Stability against breakup of α α K⁻ K⁻ π⁻

Five point charges move in continuous three-dimensional space, with H = Σ pᵢ²/2mᵢ + Σᵢ<ⱼ qᵢqⱼ/rᵢⱼ and ħ = 1. Particles 1 to 5 are α, α, K⁻, K⁻, π⁻, with charges +2, +2, −1, −1, −1 and masses 35.28, 35.28, 4.672, 4.672, 1.321 in muon masses, so that energies are in muonic hartree. Only Coulomb forces act, and nothing decays. E is the bottom of the spectrum, at zero total momentum, with identical particles symmetric in space. Labels such as 13 name groups of particles. Is there a bound state, and by how much?

All bounds are rounded outwards (lower ones down, upper ones up), with T and the required −V rounded up. Percentages come from the printed numbers and, except the first trial function's, are rounded down.

By the HVZ theorem the continuum starts at the lowest breakup into two fragments. A trial energy proves binding only against lower bounds on those. A fragment with no attraction counts as 0, and a pair with attraction −g/r and ν = 1/mᵢ + 1/mⱼ has −g²/(2ν). Triples are bounded below by a verified local energy (Barta) or by their pairs, and quadruples by a splitting into triples. Upper bounds come from Gaussians or from their own breakups. Rounded outwards:
13 (α K⁻), 14, 23, 24: g = 2, ν = 1/35.28 + 1/4.672, energy [−8.2514, −8.2513]
15 (α π⁻), 25: g = 2, ν = 1/35.28 + 1/1.321, energy [−2.5467, −2.5466]
123 (α α K⁻), 124: [−8.2644, −8.2513], not shown to be below its pair 13
125 (α α π⁻): [−2.5508, −2.5466], not shown to be below its pair 15
134 (α K⁻ K⁻), 234: [−11.9533, −11.9289], at least 44% below its pair 13
135 (α K⁻ π⁻), 145, 235, 245: [−8.9704, −8.9515], at least 8.4% below its pair 13
1234 (α α K⁻ K⁻): [−16.7620, −16.5026]
1235 (α α K⁻ π⁻), 1245: [−11.1122, −10.7979]
1345 (α K⁻ K⁻ π⁻), 2345: [−12.0339, −11.9289]

The breakups, up to symmetry, are:
fragments | their charges | energy
135 + 24 | 0, +1 | [−17.2218, −17.2028]
1234 + 5 | +2, −1 | [−16.7620, −16.5026]
134 + 25 | 0, +1 | [−14.5000, −14.4755]
1345 + 2 | −1, +2 | [−12.0339, −11.9289]
1235 + 4 | +2, −1 | [−11.1122, −10.7979]
123 + 45 | +3, −2 | [−8.2644, −8.2513]
125 + 34 | +3, −2 | [−2.5508, −2.5466]
345 + 12 | −3, +4 | 0
The lowest is 135 + 24.

A first trial function is exp(−Σ aᵢⱼrᵢⱼ²), with a₁₃ = a₁₄ = a₂₃ = a₂₄ = 5.5, a₁₅ = a₂₅ = 0.80 and the rest zero. Its kinetic energy is (3/2)Σaν ≈ (3/2)(4 × 5.5 × 0.2424 + 2 × 0.80 × 0.7853) ≈ 9.88. Each ⟨1/r⟩ is √(8/(πΩ)), where Ω is the pair's resistance in a network of conductances aᵢⱼ: Ω₁₂ = 0.1695, Ω₁₃ = Ω₁₄ = Ω₂₃ = Ω₂₄ = 0.1333, Ω₁₅ = Ω₂₅ = 0.6674, Ω₃₄ = 0.1818, Ω₃₅ = Ω₄₅ = 0.7159. The potential energy is 4 × 3.876 − 8 × 4.371 − 4 × 1.953 + 3.743 + 2 × 1.886 ≈ −19.76. The total, about −9.88, is 43% short of −17.2218.

Sums of such Gaussians, symmetrized and with every aᵢⱼ locally optimized as a random search adds terms, under a growing cap on their widths, give in ball arithmetic the upper bounds U. Margins are relative, and rounded down.
Gaussians | U | margin below −17.2218 | below −17.2028 (no proof) | seconds
1 | −15.41 | −10.6% | −10.5% | 0.04
4 | −16.92 | −1.76% | −1.65% | 0.2
12 | −17.19 | −0.185% | −0.0745% | 0.8
35 | −17.2889 | 0.389% | 0.500% | 2.6
100 | −17.3073 | 0.496% | 0.607% | 8.4
300 | −17.3103 | 0.513% | 0.624% | 50

U first passes −17.2218 with 35 Gaussians. The system is bound, by at least 0.0885. A separate splitting of H into triples gives E ≥ −22.056, so the binding energy is at most 4.86.

In the last trial state (⟨1/r⟩ is rounded so as to raise the energy, and ⟨r⟩ is uncertified):
pairs | qᵢqⱼ | ⟨1/r⟩ | ⟨r⟩ | ⟨r⟩ of the pair alone
12 | +4 | 0.74560 | 1.60 | –
13, 14, 23, 24 | −2 | 4.4751 | 0.896 | 0.182
15, 25 | −2 | 1.2191 | 1.28 | 0.589
34 | +1 | 0.76782 | 1.61 | –
35, 45 | +1 | 1.1535 | 1.29 | –
Its potential energy is thus V ≤ −34.619, and its kinetic energy is found to be T ≤ 34.549/m₁ + 34.549/m₂ + 33.557/m₃ + 33.557/m₄ + 1.3039/m₅. For other masses the same state, best dilated, gives E ≤ −V²/(4T). That proves binding if it's below each breakup whose fragments don't have opposite charges, since a 1/r tail binds any that do. For a fragment of three or more, lighter particles keep the lower bound, and ones f times as heavy at worst multiply it by f. For example:
change | T | E ≤ | those breakups ≥ | verdict
m₁ × 0.97 | 17.342 | −17.277 | −17.222 (135 + 24) | bound
m₁ × 1.03 | 17.283 | −17.336 | −17.491 (135 + 24) | undecided
m₃ × 0.97 | 17.533 | −17.088 | −17.222 (135 + 24) | undecided
m₃ × 1.03 | 17.102 | −17.519 | −17.491 (135 + 24) | bound
m₅ × 0.97 | 17.342 | −17.277 | −17.222 (13 + 245) | bound
m₅ × 1.03 | 17.283 | −17.336 | −17.491 (13 + 245) | undecided
m₁ and m₂ × 0.97 | 17.372 | −17.247 | −17.192 (13 + 245) | bound
m₁ and m₂ × 1.03 | 17.254 | −17.365 | −17.520 (13 + 245) | undecided
m₃ and m₄ × 0.97 | 17.756 | −16.874 | −17.003 (13 + 245) | undecided
m₃ and m₄ × 1.03 | 16.893 | −17.736 | −17.709 (13 + 245) | bound
At the original masses it's enough that −V ≥ 34.533 > √(4 × 17.311 × 17.2218). The repulsions add up to at most 6.058 and can only raise thresholds, so they could all be 1.4% stronger.